Freezing one spin at a time: a lower bound for a 12-site piece of the triangular lattice in the Hubbard model

The sites, with one orbital each, lie on a triangular grid:

   1   2
 3   4   5   6   7   8
   9  10  11      12

The 20 nearest-neighbour bonds are 1–2, 3–4–5–6–7–8, 9–10–11, 1–3, 1–4, 2–4, 2–5, 3–9, 4–9, 4–10, 5–10, 5–11, 6–11, 7–12 and 8–12. The Hamiltonian is H = −t Σ hᵢⱼ + Σ εᵢnᵢ + U Σ nᵢ↑nᵢ↓, where hᵢⱼ = Σσ (c†ᵢσ cⱼσ + h.c.) hops along a bond. Here t = −1 and U = 8, so energies are in units of |t|. The site energy εᵢ is 2 on site 2, and 0 elsewhere.

We bound E₀, the lowest energy of this finite lattice model with 12 electrons, from below using only 12×12 matrices.

Bounds are rounded outwards (lower ones down, upper ones up), unless marked “about”. Gaps and percentages come from the printed numbers.

The one-electron levels are −2.105, −1.849, −1.592, −1 (twice), −0.845, −0.375, 0.403, 1.771, 1.968, 2.402 and 4.221, so 12 free electrons close a shell below a gap of 0.470. Minimizing the one-body part and the interaction separately gives about −16.78. From above, the best determinant found, which breaks spin symmetry with |n↑ − n↓| up to 0.97, gives −1.727 and a Lanczos vector of spin 0 over 853,776 determinants gives E₀ ≤ −2.783, a correlation energy of 1.056.

Every multiplet has a state with six electrons of each spin. Write H = H↑ + H↓, where H↑ has the up spins' one-body terms and half of the interaction. The down electrons don't move in H↑ (a Falicov–Kimball model), so its minimum is found by freezing them on six sites, raising those by 4, and filling the lowest six levels. H↓ has the same minimum. There are 924 patterns, in 672 symmetry classes, and all were bounded in interval arithmetic in 0.02 s. These are the lowest eight and the highest two. A bond is cut if just one of its ends holds a frozen electron.

frozen on | equivalent patterns | bonds cut | moving electrons there | energy ≥
{2, 3, 6, 8, 10, 12} | 1 | 15 | 0.57 | −3.2753
{1, 2, 6, 8, 9, 10} | 2 | 14 | 0.61 | −3.1659
{2, 3, 6, 7, 8, 10} | 2 | 14 | 0.57 | −3.1358
{1, 2, 3, 6, 8, 10} | 2 | 14 | 0.58 | −3.1192
{2, 3, 6, 8, 10, 11} | 2 | 14 | 0.58 | −3.0900
{2, 3, 6, 8, 9, 10} | 2 | 14 | 0.58 | −3.0859
{2, 3, 7, 8, 10, 11} | 2 | 14 | 0.57 | −3.0683
{1, 2, 6, 7, 9, 10} | 1 | 13 | 0.61 | −3.0366
{1, 3, 4, 5, 9, 10} | 1 | 6 | 0.61 | 0.2935
{3, 4, 5, 9, 10, 11} | 1 | 6 | 0.53 | 0.3281

With {2, 3, 6, 8, 10, 12} frozen, the filled levels are −1.867, −0.883, −0.658, −0.227, 0.138 and 0.221, and the next is 3.000. No pattern cuts more than its 15 bonds. Before rounding, the filled levels add up to the table's first energy, so E₀ ≥ 2×(−3.2753) = −6.5506. That closes 73% of the distance from −16.78 to the upper bound and leaves 357% of the correlation energy.

Nothing yet makes the frozen and the moving electrons share one density, as the two spins do at Sᶻ = 0 in any multiplet. Adding Σ wᵢ(nᵢ↑ − nᵢ↓) to H↑ and subtracting it from H↓ leaves H unchanged, and keeps the halves mirror images. A moving electron now pays wᵢ and a frozen one −wᵢ. The table gives mean densities per spin and site for the pattern above, each rounded on its own, and tuned values of w, with w₁ = 0.

equivalent sites | frozen | moving | trial state | w
1 | 0 | 0.93 | 0.51 | 0
2 | 1 | 0.07 | 0.47 | −0.98
3 | 1 | 0.15 | 0.50 | 0.07
4 | 0 | 0.88 | 0.49 | 0.19
5 | 0 | 0.89 | 0.51 | 0.06
6 | 1 | 0.12 | 0.50 | 0
7 | 0 | 0.91 | 0.49 | 0.03
8, 12 | 1 | 0.03 | 0.50 | −0.04
9 | 0 | 0.91 | 0.51 | 0.06
10 | 1 | 0.17 | 0.50 | 0.02
11 | 0 | 0.91 | 0.50 | −0.09

lowest patterns now | bonds cut | filled levels' sum ≥ | Σw over the pattern | energy ≥
{1, 5, 7, 8, 9, 11} | 15 | −2.1540 | 0.02 | −2.1740
{1, 3, 4, 6, 7, 10} | 12 | −1.8616 | 0.31 | −2.1716
{2, 3, 4, 6, 8, 10} | 15 | −2.9100 | −0.74 | −2.1700
{1, 3, 4, 6, 8, 10} | 13 | −1.9298 | 0.24 | −2.1698
{1, 5, 6, 8, 9, 10} | 14 | −2.0684 | 0.1 | −2.1684
{2, 3, 4, 6, 7, 10} | 14 | −2.8375 | −0.67 | −2.1675

So E₀ ≥ 2×(−2.1740) = −4.3480, and the gap shrinks by 58%, to 148% of the correlation energy. For other U and electron numbers N the same steps give:

U | N | a lowest pattern at w = 0 | bonds cut | E₀ ≥ | with tuned w | E₀ ≤ (determinant)
−4 | 12 | {3, 4, 5, 7, 8, 11} | 14 | −33.814 | −33.237 | −31.324
0.5 | 12 | {1, 2, 3, 6, 9, 10} | 11 | −15.639 | −15.237 | −15.160
2 | 12 | {1, 2, 6, 8, 9, 10} | 14 | −12.711 | −11.449 | −10.404
4 | 12 | {1, 2, 6, 8, 9, 10} | 14 | −9.814 | −7.920 | −5.339
16 | 12 | {2, 3, 6, 8, 10, 12} | 15 | −3.717 | −1.587 | 0.127
8 | 6 | {2, 8, 12} | 5 | −10.753 | −9.388 | −8.390
8 | 8 | {2, 8, 11, 12} | 8 | −11.815 | −10.634 | −8.445
8 | 10 | {1, 2, 7, 8, 12} | 5 | −11.250 | −9.082 | −5.710
8 | 14 | {2, 3, 4, 6, 7, 8, 10} | 14 | 5.323 | 7.208 | 10.524
8 | 16 | {2, 4, 5, 6, 7, 9, 10, 11} | 6 | 19.400 | 20.983 | 24.411
8 | 18 | {1, 2, 3, 4, 5, 6, 9, 10, 11} | 1 | 35.507 | 36.855 | 39.639